Free energy of the two-species Widom–Rowlinson gas on a three-dimensional net with coordination 4 and 6

The infinite net has sites A, B and C in each cell (x,y,z). The bonds are A–B, A–B(0,−1,0), A–C(−1,0,0), A–C(0,0,−1), B–B(0,0,1), B–C, B–C(0,1,0) and their translates, where a bare letter means cell 0. Each site is empty (0, with n = 0) or holds a particle a or b (n = 1). cᵢⱼ is 1 for two particles of different species and otherwise 0. The Boltzmann weight has a factor (1 − cᵢⱼ) for each bond and (1/3)^nᵢ for each site. Z sums these weights on a box of N sites with free boundaries. Bound p = lim (ln Z)/N, which is −βf per site.

Bounds are rounded outwards (lower ones down, upper ones up). Gaps and percentages come from the printed numbers.

Give the states 0, a, b independent probabilities (3/4, 1/4, 0) on every site, which breaks no exclusion. By Gibbs–Bogoliubov, p is at least any state's entropy plus its mean log weight, here 0.5623 + (1/4) ln(1/3), so p ≥ 0.2876.

Order the sites by z, then y, then x, then letter, and write the weight as a product of one factor W per site, which depends on that site and on a few earlier ones, its shield. Summing over the last site turns its W into a number R(shield), and so on backwards, so each site multiplies Z by between min R and max R. Moving a positive factor from some sites in one W to their translates in another leaves p unchanged, and can make R more even. Each site is numbered 0, and its shield 1, 2, … is the first k of its list, but always includes those before the semicolon, with which it interacts.
A: C(−1,0,0), B(0,−1,0), C(0,0,−1); B(0,0,−1), C(0,1,−1), B(0,1,−1), B(−1,0,0), B(1,−1,0), C(1,1,−1)
B: A, B(0,0,−1); B(0,−1,0), C(0,1,−1), B(0,1,−1), B(−1,0,0), B(1,−1,0), C(1,1,−1), C(1,0,−1)
C: B, B(0,−1,0); B(1,−1,0), C(1,0,−1), B(1,0,−1), B(−1,0,0), B(−1,−1,0), C(0,−1,0), C(1,1,−1)
Shield states are listed up to permuting the species. States that break an exclusion within the shield cannot occur, and are left out.

With nothing moved, only the sites that interact with site 0 matter.
A: W = (1 − c₀₁)(1 − c₀₂)(1 − c₀₃) · (1/3)^n₀, so R(000) = 1 + 2×1/3 = 5/3, R(0ab) = R(a0b) = R(aab) = R(ab0) = R(aba) = R(abb) = 1, and otherwise R = 4/3.
B: W = (1 − c₀₁)(1 − c₀₂) · (1/3)^n₀, so R(00) = 1 + 2×1/3 = 5/3, R(0a) = R(a0) = R(aa) = 1 + 1/3 = 4/3, R(ab) = 1.
C: W = (1 − c₀₁)(1 − c₀₂) · (1/3)^n₀, so R(00) = 1 + 2×1/3 = 5/3, R(0a) = R(a0) = R(aa) = 1 + 1/3 = 4/3, R(ab) = 1.
Hence 1 × 1 × 1 ≤ e^(3p) ≤ 5/3 × 5/3 × 5/3, and 0.000 ≤ p ≤ 0.511.

At k = 2, move factors from 2 of A to 0 of B; 1 of A to 0 of C; 3 of A to 0 of C; 1 of B to 0 of A and 2 of C to 0 of B.
A: W = (1 − c₀₁)(1 − c₀₂)(1 − c₀₃) · (1/3)^n₀ · (12/11)^(n₁ + n₂ + n₃) · (4/5)^n₀, so R(000) = 1 + 2×0.2667 ≈ 1.533, R(00a) = R(0a0) = R(a00) = 1.091 + 0.291 = 1.382, R(0aa) = R(a0a) = R(aa0) = 1.190 + 0.317 = 1.507, R(0ab) = R(a0b) = R(ab0) = 1.190, R(aaa) = 1.298 + 0.346 = 1.644, R(aab) = R(aba) = R(abb) = 1.298.
B: W = (1 − c₀₁)(1 − c₀₂) · (1/3)^n₀ · (11/12)^n₀ · (5/4)^n₁ · (3/4)^n₀, so R(00) = 1 + 2×11/48 = 35/24, R(0a) = 1 + 11/48 = 59/48, R(a0) = R(aa) = 5/4 + 55/192 = 295/192, R(ab) = 5/4.
C: W = (1 − c₀₁)(1 − c₀₂) · (1/3)^n₀ · (11/12)^(2n₀) · (4/3)^n₂, so R(00) = 1 + 2×121/432 = 337/216, R(0a) = R(aa) = 4/3 + 121/324 = 553/324, R(a0) = 1 + 121/432 = 553/432, R(ab) = 4/3.
Hence, rounding outwards, 1.190 × 59/48 × 553/432 ≤ e^(3p) ≤ 1.645 × 295/192 × 553/324, and 0.209 ≤ p ≤ 0.488.

At k = 3, move factors from 2 of A to 0 of B; 1 of A to 0 of C; 1 of B to 0 of A; 1 of C to 0 of B; 2 of C to 0 of B and 1,2 of C to 0,3 of B.
A: W = (1 − c₀₁)(1 − c₀₂)(1 − c₀₃) · (1/3)^n₀ · (10/9)^(n₁ + n₂) · (5/6)^n₀, so R(000) = 1 + 2×5/18 = 14/9, R(00a) = 1 + 5/18 = 23/18, R(0ab) = R(a0b) = 10/9, R(aa0) = R(aaa) = 100/81 + 250/729 = 1150/729, R(aab) = R(ab0) = R(aba) = R(abb) = 100/81, and otherwise R = 115/81.
B: With the exclusion already obeyed on 1–3, W = (1 − c₀₁)(1 − c₀₂) · (1/3)^n₀ · (9/10)^n₀ · (6/5)^n₁ · (4/5)^(2n₀ − n₀n₃) · (7/9)^c₀₃, so R(000) = 173/125, R(00a) = 107/75, R(0a0) = 149/125, R(0aa) = 31/25, R(0ab) = 1 + 14/75 = 89/75, R(a00) = R(aa0) = 894/625, R(a0a) = R(aaa) = 6/5 + 36/125 = 186/125, R(ab0) = R(aba) = 6/5.
C: W = (1 − c₀₁)(1 − c₀₂) · (1/3)^n₀ · (9/10)^n₀ · (5/4)^(n₁ − n₁n₂ + n₂) · (9/7)^c₁₂, so R(000) = R(00a) = 1 + 2×3/10 = 8/5, R(ab0) = R(aba) = R(abb) = 45/28, and otherwise R = 13/8.
Hence 10/9 × 89/75 × 8/5 ≤ e^(3p) ≤ 1150/729 × 186/125 × 13/8, and 0.248 ≤ p ≤ 0.447.

Next, arbitrary moved factors are optimized for each side separately, the lower one by a local search. The upper bound is then the Markov entropy decomposition, which replaces the entropy per site by that of a site given its shield. Gaps are relative to Δ ≈ 0.381, the midpoint of the best bounds.
k | shield states | p ≥ | p ≤ | gap/Δ | time
2 | 24 | 0.363 | 0.438 | 20% | 0.3 s
3 | 39 | 0.367 | 0.408 | 11% | 0.3 s
4 | 98 | 0.371 | 0.387 | 4.2% | 0.5 s
5 | 232 | 0.3761 | 0.3847 | 2.3% | 0.6 s
6 | 648 | 0.3768 | 0.3841 | 1.9% | 1 s
7 | 1,818 | 0.3778 | 0.3838 | 1.6% | 4 s
8 | 4,884 | 0.3782 | 0.3834 | 1.4% | 21 s
9 | 13,515 | 0.3799 | 0.3827 | 0.73% | 45 s

Adding B(0,0,−1) for A, C(0,1,−1) for B and C(1,0,−1) for C at k = 4 divides the gap by 2.6, while adding B(1,−1,0) for A, C(1,1,−1) for B and C(0,−1,0) for C at k = 8 removes 13% of it. The Bethe approximation, 0.3802, is not excluded by the bounds. At k = 5, the upper bound is 0.511 with nothing moved, 0.4374 with one-site factors, 0.3859 with pairs and 0.3847 with triples, as with all factors.

The local distribution that attains the k = 9 upper bound has, uncertified, ⟨nᵢ⟩ = 0.257, against 0.250 in the product state. With the weight (1/3)^(nᵢ) changed to w^(nᵢ), the bounds on p are these.
w | product state ≥ | k = 5 ≥ | k = 5 ≤
1/8 | 0.117 | 0.1862 | 0.1874
1/5 | 0.182 | 0.2650 | 0.2681
1/4 | 0.223 | 0.3101 | 0.3150
1/3 | 0.287 | 0.3761 | 0.3847
2/5 | 0.336 | 0.422 | 0.435
1/2 | 0.405 | 0.484 | 0.503
2/3 | 0.510 | 0.572 | 0.602